Closed-walk bounds for the Γ-matrix Kitaev model on a modulated square lattice, K = (1, 1, 2, 3)

Spins 3/2, each with five anticommuting Hermitian matrices Γ that square to 1, sit on an infinite square lattice with a periodic pattern of couplings. Its 2D cell has four sites (A, B1, B2, C), and C(1,0) is C shifted by (1,0) cells. Each cell's eight bonds form four symmetry classes:
class 1, K₁ = 1: A–B1, A–B2 (making three-site paths)
class 2, K₂ = 1: B1–C(1,0), B2–C(0,1) (making three-site paths)
class 3, K₃ = 2: A–B1(0,1), A–B2(1,0) (making three-site paths)
class 4, K₄ = 3: B1–C, B2–C (making three-site paths)
A site uses a different Γ for each of its bonds in H = Σ K ΓᵢΓⱼ. Bound the ground-state energy per site, e, without assuming a flux sector.

Bounds are rounded outwards (lower ones down, upper ones up), and any percentage after “over” down. Gaps come from the printed bounds.

Kitaev's mapping turns H into free Majorana fermions with conserved bond signs uᵢⱼ = −uⱼᵢ = ±1. For the best signs, e = −⟨|ε|⟩/2, averaged over the eigenvalues ε of Mᵢⱼ = iKuᵢⱼ. Row sums show |ε| ≤ 8. The moments μₙ = ⟨εⁿ⟩ count closed walks, and odd loops cancel against their reverses. Let w₁, w₂, w₃, w₄, w₅, w₆, w₇ be the mean product of iu around these loops, from −1 (π flux) to 1:
w₁: A–B1–C(1,0)–B2(1,0), two squares a cell
w₂: A–B1–C–B2, one square a cell
w₃: A–B1(0,1)–C(1,1)–B2(1,0), one square a cell
w₄: A–B2–C–B1–C(1,0)–B2(1,0), two hexagons a cell
w₅: A–B1(0,1)–A(0,1)–B2(1,1)–C(1,1)–B2(1,0), two hexagons a cell
w₆: A–B1–C(1,0)–B1(1,0)–A(1,0)–B2(1,0), two hexagons a cell
w₇: A–B2–C(0,1)–B1(0,1)–C(1,1)–B2(1,0), two hexagons a cell
With ΣK² = 10 at A, 15 at B1 and 20 at C,
  μ₂ = 15
  μ₄ = 376 + 24w₁ + 18w₂ + 8w₃
  μ₆ = 10830 + 1620w₁ + 1080w₂ + 600w₃ + 324w₄ + 144w₅ + 36w₆ + 36w₇
  μ₈ = 333972 + 82320w₁ + 50220w₂ + 32960w₃ + 27216w₄ + 12096w₅ + 3696w₆ + 3936w₇ + 9080v
where −1 ≤ v ≤ 1 averages the 36 further loops a cell that 8 steps can trace.

Cauchy–Schwarz gives e ≥ −√μ₂/2 ≥ −1.9365. An even polynomial that touches t = |ε| from above at 3 and 5 uses more:
  17775 + 3811t² − 83t⁴ + t⁶ − 15360t = (t − 3)²(t − 5)²(79 + 16t + t²) ≥ 0.
Averaging gives 15360⟨|ε|⟩ ≤ 54562 − 372w₁ − 414w₂ − 64w₃ + 324w₄ + 144w₅ + 36w₆ + 36w₇, which is at most 55952, at w₁ = −1, w₂ = −1, w₃ = −1, w₄ = 1, w₅ = 1, w₆ = 1 and w₇ = 1. So e ≥ −3497/1920 > −1.8214.

For a trial sector, take u = 1 along each bond as listed, but −1 on B2–C(0,1), A–B1(0,1), A–B2(1,0) and B1–C, repeated in every cell. Then w₁ = −1, w₂ = −1, w₃ = −1, w₄ = 1, w₅ = 1, w₆ = 1 and w₇ = 1, and this sector has μ₄ = 326 and μ₆ = 8070. Hölder's inequality gives e ≤ −√(μ₂³/μ₄)/2 ≤ −1.6087, and polynomials under |ε| of degree 8 and 60 give −1.7361 and −1.7916. An uncertified band sum is −1.7920.

Any even polynomial above |ε| on [0, 8] bounds e from below once every loop is given its worst flux. A linear program picks one of each degree, and Sturm's theorem checks it. The last two columns describe the uncertified optimum, and like the gap they use the loop relations.
degree | loop types | e ≥ | with loop relations | relative gap to −1.7916 | touches at t | w₁, w₂, w₃, w₄
2 | 0 | −1.9365 | −1.9365 | 8.1% | 3.9 | –
4 | 3 | −1.8874 | −1.8874 | 5.3% | 3.6, 8.0 | −1, −1, −1
6 | 7 | −1.8157 | −1.8157 | 1.3% | 2.4, 5.1 | −1, −1, −1, 1
8 | 30 | −1.8157 | −1.8114 | 1.1% | 2.3, 5.0, 8.0 | −1, −1, −1, 1
10 | 114 | −1.8127 | −1.8002 | 0.48% | 1.8, 4.0, 5.4 | −0.99, −0.99, −0.99, 1
The 4818 loop relations at degree 10 are among the linear inequalities that follow when two loops' signs fix that of a third.

The best lower bound is the table's entry for degree 10 with loop relations, from a separate polynomial that isn't printed. So −1.8002 ≤ e ≤ −1.7916. At degree 10 with the loop relations, w₁ ≥ −0.74 would force e ≥ −1.7913, so over 87% of those squares have π flux; and w₂ ≥ −0.71 would force e ≥ −1.7913, so over 85% of those squares have π flux; and w₃ ≥ −0.48 would force e ≥ −1.7914, so over 74% of those squares have π flux. Only w₁, w₂ and w₃ were tested in this way.